Which importance score picks the best cubic operators

Example 1: carbonyl selenide, in 6-31G

Carbonyl selenide (COSe, SMILES O=C=[Se]). Its nuclei are fixed at these points, in Å:
O 0 0 2.143
C 0 0 0.989
Se 0 0 −0.679
We keep 16 electrons in 29 localized RHF/6-31G orbitals, and freeze 32 core electrons. Filled in Hartree–Fock: 1 = sp(O), 2 = σ(O–C), 3 = πx(O–C), 4 = πy(O–C), 5 = σ(C–Se), 6 = πx(C–Se), 7 = πy(C–Se), 8 = s(Se). Empty: 9 = σ*(O–C), 10 = πx*(O–C–Se), 11 = πy*(O–C–Se), 12 = σ*(C–Se). Outer (empty, and beyond the valence shells): 13–16 = s, px, py, pz on O; 17–20 = s, px, py, pz on C; 21–29 = s, px, py, pz, dxy, dyz, dz², dxz, dx²−y² on Se.

H is the Hamiltonian in these orbitals, defined by its integrals rounded to doubles, and E₀ is its lowest singlet energy, in this finite basis and not the continuum. Energies are in millihartree, measured from the Hartree–Fock energy, rounded to −2512.14600 hartree. Hartree–Fock means the solution that our iterations reach, which need not be the lowest. Bounds are proved, rounding errors included, and other numbers are only computed. The bounds are rounded outwards, and the windows between them come from the printed numbers. A solve can stop short of its optimum, usually by under 0.1 millihartree, so two solves of the same program can differ slightly.

A lower bound L comes from a semidefinite program that writes H − L as a sum of squares, plus terms that vanish at this electron number and spin. The P, Q and G conditions supply the squares O†O in which O is a sum of terms a_p a_q (P), of terms a†_p a†_q (Q), or of terms a†_p a_q and a constant (G). The T2′ condition supplies (C + u)†(C + u) + (C + v)(C + v)†, whose three-body parts cancel. Here C is a sum of cubic terms a†_p a_q a_r, and u and v are sums of single annihilators. We use the doublet part of T2′, in which C has spin ½ and is a sum of terms E_pq a_r, where E_pq = a†_p↑ a_q↑ + a†_p↓ a_q↓. The dual program minimizes the energy over one- and two-electron density matrices that give the vanishing terms a zero mean and no allowed square a negative one. No real state need have these relaxed density matrices. A square's mean is a quadratic form in its coefficients, so each condition says that this form's matrix has no negative eigenvalue. To write it, we normal-order the terms with respect to Hartree–Fock, and count distinct products of spin-orbital operators as orthonormal.

An upper bound comes from a trial state, for which we try two or more choices of orbitals and starting point, suggested by a rough solve with T2′, and keep the most promising. Apart from the bound, we compute the state's second-order perturbation correction, from a random sample of its terms if there are too many to sum.

A selected-CI trial state of about 2 million determinants in localized orbitals gives E₀ ≤ −289.3, and second-order perturbation theory would lower its energy by 1.3. P, Q and G give E₀ ≥ −368.4, so the window between the bounds is 79.1 wide.

The whole T2′ matrix has rows for 29³ = 24389 index triples pqr. It gives E₀ ≥ −293.5, a window of 4.2. We now start from no triples, and add them in batches. In each round every score below proposes the remaining triples that it ranks highest, we solve with each proposal, and we keep the one that gains most. The batches' sizes are drawn at random, first as 2% to 4% of all triples and then as 45% to 90% of those that we have, and rounded to one figure. We stop once we have 97% of the whole matrix's gain, or when the next batch, before rounding, would take us past 70% of its triples. The triples pqr and prq go together, with the larger of their scores. We work out the scores with energies in hartree, and add 10⁻⁷ d_p d_q d_r to break ties. Here d_p is how far the trial state's occupation of p lies from Hartree–Fock's, and Γ_ps,qr = Σ_στ ⟨a†_pσ a†_sτ a_rτ a_qσ⟩ is the two-electron density matrix.
- least change: the least of d_p, d_q and d_r.
- occupied annihilators: how many of q and r are occupied in Hartree–Fock.
- relaxed Γ: the sum of Γ_ps,qr² over s in the present relaxed density matrices, for p and s different from q and r.
- discrepancy: the sum over s of the squared difference between the present relaxed Γ_ps,qr and the trial state's.
- eigenvectors: the squared coefficient of the triple in the ten lowest eigenvectors of the whole T2′ matrix at the present relaxed density matrices, each weighted by the size of its eigenvalue, and averaged over pqr and prq.
- random: a random number.

In order of the orbitals, d = 0.019, 0.021, 0.058, 0.058, 0.034, 0.051, 0.051, 0.019, 0.024, 0.089, 0.089, 0.035, 0.006, 0.009, 0.009, 0.007, 0.003, 0.005, 0.005, 0.003, 0.007, 0.007, 0.007, 0.003, 0.000, 0.000, 0.000, 0.000, 0.000.

Before trying a change, we find the lowest and the fifth-lowest eigenvalue of the enlarged T2′ matrix at the present relaxed density matrices, in thousandths. A negative eigenvalue is a violation, and any above −0.05 is shown as 0. For each proposal we also give its two highest triples, and its commonest patterns. A pattern such as e†ff says that p is an empty valence orbital and q and r are filled, and o is outer.

Round 1, with a batch of at most 900 triples.
score | highest triples | patterns | lowest eigenvalue | fifth
least change | (11,11,11) (10,11,11) | f†fe 28%, f†ff 21%, e†fe 20% | −19.7 | −15.8
occupied annihilators | (11,3,3) (10,3,3) | f†ff 53%, e†ff 27%, o†ff 20% | −17.9 | −4.4
relaxed Γ | (4,11,10) (3,11,10) | f†eo 26%, o†ff 25%, e†ff 18% | −19.9 | −7.9
discrepancy | (7,7,6) (6,7,6) | e†ff 20%, o†ff 18%, f†eo 16% | −25.0 | −15.6
eigenvectors | (4,11,4) (3,10,3) | f†fe 25%, f†ff 20%, e†fe 15% | −25.0 | −19.3
random | (16,19,10) (12,24,24) | o†oo 18%, o†fo 18%, o†eo 10% | 0 | 0
Gains (here and below, from the unrounded bounds), largest first: discrepancy 22.6, relaxed Γ 18.8, eigenvectors 12.4, least change 6.7, occupied annihilators 6.0, random 0.00.
The best proposal makes 899 triples and gives E₀ ≥ −345.8, a window of 56.5.

Round 2, with a batch of at most 700 triples.
score | highest triples | patterns | lowest eigenvalue | fifth
least change | (10,11,11) (11,10,10) | f†fe 36%, e†fe 24%, f†ff 21% | −7.2 | −5.8
occupied annihilators | (10,7,4) (11,6,3) | f†ff 54%, o†ff 35%, e†ff 11% | −4.5 | −2.1
relaxed Γ | (6,23,22) (7,23,22) | f†eo 31%, o†ff 26%, f†oo 22% | −7.2 | −5.0
discrepancy | (11,8,4) (10,8,3) | o†ff 26%, f†oo 20%, f†eo 19% | −7.3 | −5.8
eigenvectors | (4,11,4) (3,10,3) | f†fe 27%, f†ff 22%, e†fe 11% | −9.6 | −7.5
random | (17,27,16) (2,27,1) | o†fo 20%, o†oo 18%, f†fo 12% | −1.6 | −0.8
Gains, largest first: relaxed Γ 17.0, discrepancy 15.4, eigenvectors 12.0, least change 7.0, occupied annihilators 6.7, random 2.3.
The best proposal makes 1598 triples and gives E₀ ≥ −328.8, a window of 39.5.

Round 3, with a batch of at most 1000 triples.
score | highest triples | patterns | lowest eigenvalue | fifth
least change | (10,11,11) (11,10,10) | f†fe 36%, f†ff 34%, e†fe 18% | −7.7 | −5.6
occupied annihilators | (4,3,3) (3,4,4) | o†ff 56%, f†ff 39% | −3.2 | −2.0
relaxed Γ | (14,4,4) (15,3,3) | f†oo 25%, o†ff 20%, f†eo 17% | −5.1 | −3.9
discrepancy | (14,4,4) (15,3,3) | o†ff 20%, f†oo 17%, f†fo 15% | −6.8 | −5.2
eigenvectors | (3,10,3) (4,11,4) | f†ff 18%, f†fe 18%, o†fo 13% | −8.9 | −7.7
random | (21,10,2) (28,20,1) | o†oo 22%, o†fo 18%, f†oo 11% | −1.7 | −0.8
Gains, largest first: eigenvectors 14.0, discrepancy 12.9, relaxed Γ 11.0, least change 8.0, occupied annihilators 5.2, random 1.9.
The best proposal makes 2598 triples and gives E₀ ≥ −314.9, a window of 25.6.

Round 4, with a batch of at most 2000 triples.
score | highest triples | patterns | lowest eigenvalue | fifth
least change | (3,7,7) (4,6,6) | f†fo 20%, f†ff 10% | −2.2 | −1.5
occupied annihilators | (11,5,3) (10,5,4) | o†ff 37%, f†fo 14%, o†fe 12% | −2.0 | −1.3
relaxed Γ | (15,3,3) (14,4,4) | f†oo 36%, o†ff 17%, f†eo 16% | −2.4 | −1.9
discrepancy | (15,3,3) (14,4,4) | f†oo 33%, o†ff 18%, f†fo 15% | −2.7 | −1.9
eigenvectors | (9,9,2) (13,13,4) | o†fo 29%, o†eo 14%, e†fo 12% | −3.4 | −2.7
random | (15,14,12) (24,26,11) | o†fo 23%, o†oo 20%, o†eo 12% | −1.1 | −0.7
Gains, largest first: eigenvectors 11.5, discrepancy 11.2, relaxed Γ 10.6, occupied annihilators 7.4, least change 5.6, random 4.1.
The best proposal makes 4597 triples and gives E₀ ≥ −303.4, a window of 14.1.

Round 5, with a batch of at most 4000 triples.
score | highest triples | patterns | lowest eigenvalue | fifth
least change | (3,7,7) (4,6,6) | f†fo 18%, o†fo 13% | −0.9 | −0.6
occupied annihilators | (11,5,3) (10,5,4) | f†fo 30%, o†ff 19%, o†fe 16% | −1.2 | −0.8
relaxed Γ | (14,4,4) (4,14,14) | f†oo 34%, o†ff 14%, f†fo 12% | −1.4 | −1.1
discrepancy | (14,4,4) (4,14,14) | f†oo 33%, o†ff 15%, o†fe 11% | −1.5 | −1.1
eigenvectors | (10,12,1) (20,22,20) | o†fo 30%, o†oo 19%, o†eo 16% | −1.1 | −0.9
random | (8,25,21) (20,22,11) | o†oo 25%, o†fo 19%, f†oo 10% | −0.4 | −0.3
Gains, largest first: discrepancy 8.1, relaxed Γ 8.0, occupied annihilators 6.5, eigenvectors 4.7, least change 2.8, random 2.3.
The best proposal makes 8597 triples and gives E₀ ≥ −295.4, a window of 6.1.

So 35% of the triples gain 73.0 of the possible 74.9, or 97%.

Example 2: formyl chloride with its C–Cl bond stretched to 2.40 Å, in 6-31G

The definitions and methods carry over from above, with every symbol now referring to this example.

Formyl chloride (CHClO, SMILES O=CCl), with its C–Cl bond stretched from 1.74 to 2.40 Å. Its nuclei are fixed at these points, in Å:
O −0.231 −1.897 0
C 0.526 −0.991 0
Cl −0.172 1.305 0
H 1.62 −1.061 0
We keep 18 electrons in 26 localized RHF/6-31G orbitals, and freeze 14 core electrons. Filled in Hartree–Fock: 1 = sp(O), 2 = σ(O–C), 3 = πz(O–C), 4 = π(O–C), 5 = σ(C–Cl), 6 = σ(C–H), 7 = s(Cl), 8 = p(Cl), 9 = pz(Cl). Empty: 10 = πz*(O–C), 11 = σ*(O–C), 12 = σ*(O–C–Cl), 13 = σ*(C–H). Outer (empty, and beyond the valence shells): 14–17 = s, px, py, pz on O; 18–21 = s, px, py, pz on C; 22–25 = s, px, py, pz on Cl; 26 = s on H.

Energies are in millihartree, measured from the Hartree–Fock energy, rounded to −572.64424 hartree.

A selected-CI trial state of about 1 million determinants in localized orbitals gives E₀ ≤ −306.8, and second-order perturbation theory would lower its energy by 2.5. P, Q and G give E₀ ≥ −388.6, so the window between the bounds is 81.8 wide.

The whole T2′ matrix has rows for 26³ = 17576 index triples pqr. It gives E₀ ≥ −312.7, a window of 5.9. We now start from no triples, and add them in batches.
- amplitudes: the sum over s of the squared first-order amplitude (pq|sr)/(|f_p − f_q| + |f_s − f_r|), with f the diagonal of the spin-averaged Fock matrix, when q and r are occupied and p and s empty or the reverse.
- trial Γ: the sum of Γ_ps,qr² over s in the trial state, for p and s different from q and r.

In order of the orbitals, d = 0.018, 0.022, 0.082, 0.060, 0.099, 0.032, 0.011, 0.014, 0.019, 0.082, 0.025, 0.132, 0.030, 0.007, 0.009, 0.008, 0.008, 0.004, 0.004, 0.004, 0.004, 0.008, 0.011, 0.007, 0.012, 0.002.

Round 1, with a batch of at most 600 triples.
score | highest triples | patterns | lowest eigenvalue | fifth
occupied annihilators | (12,5,5) (12,5,3) | f†ff 52%, e†ff 34%, o†ff 14% | −9.4 | −3.8
amplitudes | (10,3,3) (3,10,10) | o†ff 27%, f†eo 26%, e†ff 18% | −11.8 | −5.0
relaxed Γ | (12,5,5) (5,12,12) | e†ff 23%, o†ff 22%, f†eo 20% | −16.8 | −6.1
trial Γ | (12,5,5) (5,12,12) | f†eo 25%, o†ff 22%, e†ff 18% | −15.3 | −6.0
discrepancy | (5,9,5) (9,9,5) | f†ff 27%, e†ff 22%, f†fe 20% | −24.1 | −10.6
eigenvectors | (4,12,5) (3,10,3) | f†fe 34%, f†ff 22%, e†fe 15% | −25.3 | −15.4
Gains (here and below, from the unrounded bounds), largest first: relaxed Γ 10.5, amplitudes 9.0, trial Γ 8.7, discrepancy 8.5, eigenvectors 8.0, occupied annihilators 1.5.
The best proposal makes 600 triples and gives E₀ ≥ −378.0, a window of 71.2.

Round 2, with a batch of at most 500 triples.
score | highest triples | patterns | lowest eigenvalue | fifth
occupied annihilators | (5,5,5) (12,3,3) | f†ff 66%, e†ff 19%, o†ff 15% | −10.1 | −6.4
amplitudes | (3,17,10) (4,15,10) | f†eo 36%, o†ff 30%, f†oo 24% | −4.9 | −3.0
relaxed Γ | (22,7,7) (7,22,22) | f†eo 30%, o†ff 30%, f†oo 13% | −9.3 | −4.2
trial Γ | (4,15,10) (22,7,7) | f†eo 31%, o†ff 25%, f†oo 15% | −7.8 | −3.9
discrepancy | (5,9,5) (9,9,5) | f†ff 35%, f†fe 23%, e†fe 16% | −20.3 | −11.7
eigenvectors | (3,10,3) (5,12,5) | f†fe 35%, f†ff 30%, e†fe 12% | −25.4 | −15.4
Gains, largest first: eigenvectors 17.1, discrepancy 15.1, relaxed Γ 11.8, trial Γ 10.3, amplitudes 10.2, occupied annihilators 6.7.
The best proposal makes 1099 triples and gives E₀ ≥ −360.9, a window of 54.1.

Round 3, with a batch of at most 900 triples.
score | highest triples | patterns | lowest eigenvalue | fifth
occupied annihilators | (12,3,3) (10,5,5) | f†ff 48%, o†ff 35%, e†ff 17% | −4.1 | −2.3
amplitudes | (3,17,10) (4,15,10) | f†eo 34%, o†ff 28%, f†oo 27% | −5.3 | −3.1
relaxed Γ | (22,7,7) (7,22,22) | f†eo 30%, o†ff 28%, f†oo 19% | −6.0 | −4.2
trial Γ | (4,15,10) (22,7,7) | f†eo 28%, o†ff 22%, f†oo 17% | −5.2 | −3.5
discrepancy | (4,9,4) (8,9,8) | o†ff 25%, f†eo 16%, f†fo 14% | −6.4 | −4.2
eigenvectors | (8,8,6) (8,8,8) | f†ff 21%, f†fe 16%, o†fo 11% | −7.0 | −4.7
Gains, largest first: relaxed Γ 17.4, trial Γ 17.2, amplitudes 15.6, discrepancy 13.9, eigenvectors 12.0, occupied annihilators 6.5.
The best proposal makes 1999 triples and gives E₀ ≥ −343.5, a window of 36.7.

Round 4, with a batch of at most 1000 triples.
score | highest triples | patterns | lowest eigenvalue | fifth
occupied annihilators | (3,5,5) (4,3,3) | f†ff 53%, o†ff 37% | −4.2 | −1.9
amplitudes | (13,4,4) (13,4,3) | f†oo 38%, f†eo 30%, o†ff 25% | −1.6 | −0.7
relaxed Γ | (23,9,9) (9,23,23) | o†ff 22%, f†oo 22%, f†eo 19% | −3.3 | −2.0
trial Γ | (4,18,10) (2,19,10) | f†eo 19%, f†oo 18%, o†ff 13% | −3.0 | −1.8
discrepancy | (4,9,4) (8,9,8) | o†ff 22%, f†fo 19%, f†ff 12% | −5.3 | −3.1
eigenvectors | (8,8,6) (6,8,6) | f†ff 19%, f†fo 15%, f†fe 14% | −7.9 | −4.8
Gains, largest first: eigenvectors 12.7, discrepancy 9.2, relaxed Γ 8.8, trial Γ 8.5, occupied annihilators 3.8, amplitudes 3.3.
The best proposal makes 2999 triples and gives E₀ ≥ −330.8, a window of 24.0.

Round 5, with a batch of at most 2000 triples.
score | highest triples | patterns | lowest eigenvalue | fifth
occupied annihilators | (3,5,5) (3,4,4) | o†ff 33%, f†ff 19%, f†fo 11% | −2.2 | −1.5
amplitudes | (13,4,4) (13,4,3) | f†oo 44%, o†ff 26%, f†eo 24% | −1.4 | −0.9
relaxed Γ | (25,8,8) (8,25,25) | f†oo 30%, o†ff 22%, f†eo 16% | −2.3 | −1.7
trial Γ | (4,18,10) (2,19,10) | f†oo 22%, f†eo 15%, o†ff 15% | −2.1 | −1.6
discrepancy | (4,9,4) (8,9,8) | f†oo 26%, o†ff 23%, f†fo 15% | −2.4 | −1.7
eigenvectors | (9,9,9) (8,9,8) | o†fo 22%, e†fo 13%, o†eo 13% | −2.8 | −2.2
Gains, largest first: eigenvectors 10.6, trial Γ 9.4, relaxed Γ 9.2, discrepancy 7.9, occupied annihilators 5.6, amplitudes 4.0.
The best proposal makes 4998 triples and gives E₀ ≥ −320.2, a window of 13.4.

Round 6, with a batch of at most 4000 triples.
score | highest triples | patterns | lowest eigenvalue | fifth
occupied annihilators | (5,6,3) (12,3,2) | f†fo 29%, o†ff 17%, o†fe 15% | −1.4 | −1.0
amplitudes | (13,4,4) (13,4,3) | f†oo 32%, o†ff 17%, f†eo 14% | −1.5 | −1.0
relaxed Γ | (13,4,3) (23,9,9) | f†oo 28%, o†ff 16%, f†fo 14% | −1.4 | −1.1
trial Γ | (4,18,10) (2,19,10) | f†oo 22%, f†fo 16%, o†ff 14% | −1.3 | −1.1
discrepancy | (14,8,5) (25,4,3) | f†oo 27%, f†fo 17%, o†ff 16% | −1.3 | −1.1
eigenvectors | (22,23,8) (14,22,14) | o†fo 33%, o†oo 15%, o†eo 14% | −1.2 | −0.9
Gains, largest first: trial Γ 6.2, relaxed Γ 6.0, discrepancy 5.7, amplitudes 5.0, occupied annihilators 4.8, eigenvectors 3.8.
The best proposal makes 8997 triples and gives E₀ ≥ −314.0, a window of 7.2.

So 51% of the triples gain 74.6 of the possible 75.9, or 98%.

Example 3: the cation CH₄OP⁺ (SMILES O[CH+]P) with the three bonds at C each 40° out of plane, in 6-31G

The definitions and methods carry over from above, with every symbol now referring to this example.

The cation CH₄OP⁺ (SMILES O[CH+]P), with the three bonds at C each 40° out of plane. Its nuclei are fixed at these points, in Å:
O 0.037 −0.259 −1.198
C 0.842 0.368 −0.41
P −0.344 −0.055 0.782
H4 −0.312 0.227 −1.968
H5 0.168 1.205 −0.601
H6 −0.109 −1.406 0.991
H7 0.067 0.667 1.891
We keep 18 electrons in 32 localized RHF/6-31G orbitals, and freeze 14 core electrons. Filled in Hartree–Fock: 1 = sp(O), 2 = σ(O–C), 3 = π(O–C), 4 = σ(O–H4), 5 = σ(C–P), 6 = σ(C–H5), 7 = sp(P), 8 = σ(P–H6), 9 = σ(P–H7). Empty: 10 = σ*(O–C), 11 = π*(O–C), 12 = σ*(O–H4), 13 = σ*(C–P), 14 = σ*(C–H5), 15 = σ*(P–H6), 16 = σ*(P–H7). Outer (empty, and beyond the valence shells): 17–20 = s, px, py, pz on O; 21–24 = s, px, py, pz on C; 25–28 = s, px, py, pz on P; 29 = s on H4; 30 = s on H5; 31 = s on H6; 32 = s on H7.

Energies are in millihartree, measured from the Hartree–Fock energy, rounded to −455.05973 hartree.

A selected-CI trial state of about 1.6 million determinants in localized orbitals gives E₀ ≤ −325.4, and second-order perturbation theory would lower its energy by 9.1. P, Q and G give E₀ ≥ −460.2, so the window between the bounds is 134.8 wide.

The whole T2′ matrix has rows for 32³ = 32768 index triples pqr. It gives E₀ ≥ −344.8, a window of 19.4. We now start from no triples, and add them in batches.
- least change: the least of d_p, d_q and d_r.
- median change: the median of d_p, d_q and d_r.
- amplitudes: the sum over s of the squared first-order amplitude (pq|sr)/(|f_p − f_q| + |f_s − f_r|), with f the diagonal of the spin-averaged Fock matrix, when q and r are occupied and p and s empty or the reverse.
- trial Γ: the sum of Γ_ps,qr² over s in the trial state, for p and s different from q and r.

In order of the orbitals, d = 0.027, 0.027, 0.040, 0.025, 0.075, 0.050, 0.232, 0.045, 0.051, 0.032, 0.264, 0.023, 0.089, 0.044, 0.026, 0.030, 0.005, 0.009, 0.012, 0.006, 0.003, 0.003, 0.003, 0.003, 0.003, 0.005, 0.003, 0.003, 0.002, 0.002, 0.002, 0.002.

Round 1, with a batch of at most 1000 triples.
score | highest triples | patterns | lowest eigenvalue | fifth
least change | (11,11,11) (7,11,11) | f†fe 29%, f†ff 22%, e†fe 19% | −31.9 | −16.6
median change | (11,11,11) (7,11,11) | f†fe 15%, e†fe 14%, e†eo 13% | −16.7 | −9.8
occupied annihilators | (11,7,7) (7,7,7) | f†ff 54%, e†ff 39% | −17.9 | −3.4
amplitudes | (14,6,6) (15,8,8) | f†eo 27%, e†ff 23%, o†ff 19% | −11.4 | −8.0
trial Γ | (11,7,7) (7,11,11) | e†ff 23%, f†eo 19%, f†ee 19% | −20.7 | −12.1
eigenvectors | (3,11,11) (11,11,3) | f†fe 32%, e†fe 21%, f†ff 21% | −39.3 | −21.3
Gains (here and below, from the unrounded bounds), largest first: eigenvectors 19.3, trial Γ 13.2, least change 8.9, amplitudes 7.6, occupied annihilators 4.7, median change 3.1.
The best proposal makes 999 triples and gives E₀ ≥ −441.0, a window of 115.6.

Round 2, with a batch of at most 600 triples.
score | highest triples | patterns | lowest eigenvalue | fifth
least change | (9,11,11) (9,13,11) | f†fe 24%, e†ff 21%, e†fe 21% | −5.5 | −4.0
median change | (9,11,11) (8,11,11) | e†eo 21%, f†eo 11%, e†fo 11% | −5.0 | −3.1
occupied annihilators | (14,7,7) (10,7,7) | e†ff 46%, f†ff 45% | −8.3 | −4.8
amplitudes | (12,4,4) (4,12,12) | f†eo 30%, o†ff 25%, e†ff 19% | −11.2 | −7.8
trial Γ | (4,12,12) (12,4,4) | f†eo 26%, e†ff 23%, o†ff 21% | −10.9 | −7.9
eigenvectors | (4,12,12) (11,11,4) | f†ff 30%, f†fe 30%, e†fe 18% | −12.0 | −6.3
Gains, largest first: amplitudes 21.5, trial Γ 20.1, eigenvectors 10.0, occupied annihilators 7.2, least change 5.3, median change 4.9.
The best proposal makes 1599 triples and gives E₀ ≥ −419.5, a window of 94.1.

Round 3, with a batch of at most 1000 triples.
score | highest triples | patterns | lowest eigenvalue | fifth
least change | (9,11,11) (5,11,9) | f†fe 29%, f†ff 21%, e†fe 21% | −6.1 | −4.6
median change | (9,11,11) (15,11,11) | f†fo 13%, e†fo 13%, e†eo 13% | −4.5 | −3.1
occupied annihilators | (2,7,7) (4,7,7) | f†ff 48%, e†ff 36%, o†ff 16% | −8.0 | −5.2
amplitudes | (7,27,26) (6,14,12) | f†eo 36%, o†ff 22%, e†ff 17% | −6.4 | −4.9
trial Γ | (9,11,11) (11,9,5) | f†eo 28%, e†ff 17%, o†ff 16% | −6.3 | −5.1
eigenvectors | (6,6,4) (4,6,4) | f†ff 34%, f†fe 29%, e†fe 16% | −10.8 | −6.0
Gains, largest first: trial Γ 18.8, amplitudes 16.9, eigenvectors 14.5, occupied annihilators 13.6, least change 10.1, median change 8.7.
The best proposal makes 2599 triples and gives E₀ ≥ −400.8, a window of 75.4.

Round 4, with a batch of at most 2000 triples.
score | highest triples | patterns | lowest eigenvalue | fifth
least change | (5,9,9) (9,11,6) | f†fe 31%, f†ff 25%, e†fe 21% | −10.7 | −6.1
median change | (15,11,11) (11,11,4) | f†fo 25%, o†fe 12%, e†fo 12% | −6.4 | −3.6
occupied annihilators | (2,7,7) (4,7,7) | o†ff 49%, f†ff 25%, e†ff 11% | −8.3 | −5.7
amplitudes | (26,9,9) (11,4,4) | f†eo 38%, o†ff 25%, f†oo 22% | −4.5 | −3.3
trial Γ | (9,11,1) (1,28,12) | f†eo 27%, o†ff 17%, f†oo 10% | −6.7 | −4.7
eigenvectors | (4,6,4) (6,6,4) | f†fe 24%, f†ff 23%, e†fe 11% | −12.2 | −6.9
Gains, largest first: trial Γ 21.0, eigenvectors 19.5, occupied annihilators 19.4, least change 14.3, amplitudes 13.1, median change 12.0.
The best proposal makes 4599 triples and gives E₀ ≥ −379.8, a window of 54.4.

Round 5, with a batch of at most 3000 triples.
score | highest triples | patterns | lowest eigenvalue | fifth
least change | (5,9,9) (5,9,6) | f†fe 21%, e†fe 17%, f†ff 15% | −10.1 | −5.6
median change | (11,11,4) (11,12,11) | f†fo 25%, e†fo 14%, o†fe 14% | −6.9 | −3.5
occupied annihilators | (2,7,7) (7,7,4) | o†ff 21%, f†fe 19%, f†ff 15% | −8.9 | −5.4
amplitudes | (28,6,6) (27,6,6) | f†oo 45%, f†eo 30%, o†ff 20% | −2.6 | −1.5
trial Γ | (2,23,16) (25,9,1) | f†eo 18%, f†oo 15%, o†ff 12% | −5.5 | −3.2
eigenvectors | (4,6,4) (2,8,2) | f†fe 14%, f†ff 14%, f†fo 14% | −11.1 | −6.5
Gains, largest first: eigenvectors 19.1, occupied annihilators 14.7, least change 13.3, trial Γ 13.1, median change 9.6, amplitudes 5.3.
The best proposal makes 7599 triples and gives E₀ ≥ −360.7, a window of 35.3.

Round 6, with a batch of at most 5000 triples.
score | highest triples | patterns | lowest eigenvalue | fifth
least change | (6,9,9) (6,8,8) | f†fo 12%, o†fe 11%, e†fo 10% | −1.6 | −1.2
median change | (11,26,11) (11,23,11) | f†fo 22%, e†fo 18%, o†fe 17% | −2.0 | −1.6
occupied annihilators | (12,7,7) (11,5,4) | f†fo 29%, e†fo 22%, o†fe 22% | −2.4 | −1.8
amplitudes | (28,6,6) (27,6,6) | f†oo 39%, f†eo 20%, o†ff 13% | −2.0 | −1.5
trial Γ | (2,23,16) (25,9,1) | f†oo 20%, f†eo 17%, f†fo 14% | −2.1 | −1.7
eigenvectors | (30,30,13) (17,17,3) | o†fo 26%, o†eo 20%, e†fo 18% | −2.3 | −1.9
Gains, largest first: trial Γ 10.2, occupied annihilators 9.1, eigenvectors 8.7, median change 7.9, amplitudes 7.6, least change 5.9.
The best proposal makes 12598 triples and gives E₀ ≥ −350.5, a window of 25.1.

Round 7, with a batch of at most 6000 triples.
score | highest triples | patterns | lowest eigenvalue | fifth
least change | (9,14,9) (8,14,8) | o†fo 18%, o†eo 15%, e†fo 10% | −1.0 | −0.8
median change | (11,26,11) (11,23,11) | f†fo 23%, e†fo 22%, o†fe 19% | −1.1 | −0.7
occupied annihilators | (5,8,1) (8,5,4) | o†fo 31%, f†fo 23%, e†fo 22% | −1.2 | −0.9
amplitudes | (30,1,1) (8,20,20) | f†fo 18%, e†fo 16%, f†oo 16% | −0.9 | −0.7
trial Γ | (16,32,11) (1,29,27) | o†fo 17%, f†fo 16%, f†oo 13% | −1.0 | −0.7
eigenvectors | (21,21,5) (17,17,3) | o†fo 32%, o†eo 22%, e†fo 17% | −1.3 | −1.2
Gains, largest first: eigenvectors 4.4, trial Γ 3.2, occupied annihilators 3.0, median change 2.9, least change 2.7, amplitudes 2.7.
The best proposal makes 18598 triples and gives E₀ ≥ −346.1, a window of 20.7.

So 57% of the triples gain 114.1 of the possible 115.4, or 99%.